Is there a gap in a four-state chain with the moves 10 ↔ 31 and 12 ↔ 13 ↔ 23?

Each site of an infinite chain has the states |0⟩, |1⟩, |2⟩, |3⟩, and H = Σhᵢ, where hᵢ acts on 2 consecutive sites as P₁ + P₂ + (1/2)P₃, with orthogonal projectors on
P₁: |10⟩ − |31⟩
P₂: 2|12⟩ − |13⟩ − |23⟩
P₃: the span of |00⟩, |11⟩, |20⟩
Bound Δ, the infimum of the positive spectrum over all finite defects and domain walls between zero-energy states.

All bounds are rounded outwards (lower ones down, upper ones up). The percentage width comes from the printed bounds.

Up to period 3, the repeating patterns on which no term acts are 2, 3, 03 and 033.

Upper bounds. H maps a finite defect in such patterns only to other shapes and positions of it, and any positive level among these is at least Δ. A search of hundreds of defects for low levels gave these examples:
- …222 30 222…, …222 120 222… and …222 130 222… form a closed class, which stays in place. On it 6H = [[1,−2,1], [−2,7,−2], [1,−2,1]]. Here there is 1 zero mode, and the next level is (9 − √57)/12 ≤ 0.1209.
- …222 11 222…, …222 113 222…, …222 123 222…, …222 33 222… and …222 133 222… form a closed class, which stays in place. On it 6H = [[7,−2,−2,0,0], [−2,4,1,0,0], [−2,1,5,−2,−2], [0,0,−2,1,1], [0,0,−2,1,1]]. Here there is 1 zero mode, and the next level is at most 0.01951, a root of 36x³ − 90x² + 53x − 1.
- …333 0101 222… belongs to a closed class of 9 shapes, which stays in place. Here there is 1 zero mode, and the next level is at most 0.01367.

On 3 sites, h₁+h₂ splits the strings on which it acts into connected classes. Those with the lowest nonzero levels are:
000 (and 2 more with this spectrum): 1
001 (and 11 more with this spectrum): 1/2
010 031: [[1,−1], [−1,1]]/2, eigenvalues 0, 1
100 310 331: [[2,−1,0], [−1,2,−1], [0,−1,1]]/2, characteristic polynomial 8x³ − 20x² + 12x − 1, eigenvalues 0.0990, 0.777, 1.62
101 311: [[1,−1], [−1,2]]/2, characteristic polynomial 4x² − 6x + 1, eigenvalues (3 − √5)/4, (3 + √5)/4
102 103 312 313 323: [[3,0,−3,0,0], [0,3,0,−3,0], [−3,0,7,−2,−2], [0,−3,−2,4,1], [0,0,−2,1,1]]/6, characteristic polynomial x²(x − 1)(12x² − 24x + 7), eigenvalues 0 (×2), (6 − √15)/6, 1, (6 + √15)/6
110 121 131 210 231: [[6,0,−3,0,0], [0,4,−2,0,−2], [−3,−2,4,0,1], [0,0,0,3,−3], [0,−2,1,−3,4]]/6, characteristic polynomial x(2x − 3)(24x³ − 48x² + 26x − 3), eigenvalues 0, 0.158, 0.685, 1.16, 3/2
112 113 123 133 233: [[7,−2,−2,0,0], [−2,4,1,0,0], [−2,1,5,−2,−2], [0,0,−2,1,1], [0,0,−2,1,1]]/6, characteristic polynomial x(2x − 1)(36x³ − 90x² + 53x − 1), eigenvalues 0, 0.0195, 1/2, 0.902, 1.58
120 130 230: [[7,−2,−2], [−2,1,1], [−2,1,1]]/6, characteristic polynomial x(6x² − 9x + 1), eigenvalues 0, (9 − √57)/12, (9 + √57)/12

Lower bounds. Let εₘ be the least nonzero level of m consecutive terms with open ends. Terms more than 1 apart commute, so their products are ≥ 0, and ‖h‖ ≤ 1. Squaring the block and adding its translates, as Knabe did, then gives Δ ≥ (mεₘ − 1)/(m − 1), which no length below makes positive. More flexibly, a semidefinite program makes Σᵢⱼhᵢhⱼ/(m − |i − j|) − γΣhᵢ/m + Y⊗1 − 1⊗Y ≥ 0 on the block, where Y acts on the excited states of m − 1 terms, within each class of strings that they connect. Over all translates Y cancels and only distant products are missing, so H² ≥ γH and Δ ≥ γ.
m | largest matrix | εₘ ≥ | in the class of | unknowns in Y | γ | seconds
2 | 5 | 0.0195 | 112 | 5 | fails (≈ −0.42) | 0.03
3 | 13 | 0.0136 | 1012 | 57 | fails (≈ −0.083) | 0.1
4 | 27 | 0.0136 | 01012 | 477 | fails (≈ −0.0097) | 0.5
5 | 55 | 0.0109 | 101010 | 3524 | 0.00629 | 24

What mattered at m = 5. Each version of that inequality is limited by a worst block state (uncertified), whose products at distance 0, 1, … add up to about the best γ, in units of its energy. With Y = 0 it has 14, 39, 35, 11, 1% of its energy on successive terms (averaged over degenerate states), whereas Y forces equal shares.
version | % of its energy in the leading parts of h | products by distance | γ
Y = 0 | P₁: 59, P₃: 23, P₂: 18 | 0.886, −1.094, 0.012, 0.001, ≈0 | none
no products beyond distance 1 | P₃: 60, P₂: 40 | 0.702, −0.888 | none
full | P₃: 49, P₁: 35, P₂: 16 | 0.7533, −0.8066, 0.0549, 0.0044, 0.0002 | 0.00629

So 0.00629 ≤ Δ ≤ 0.01367, a width of 54% of the upper bound.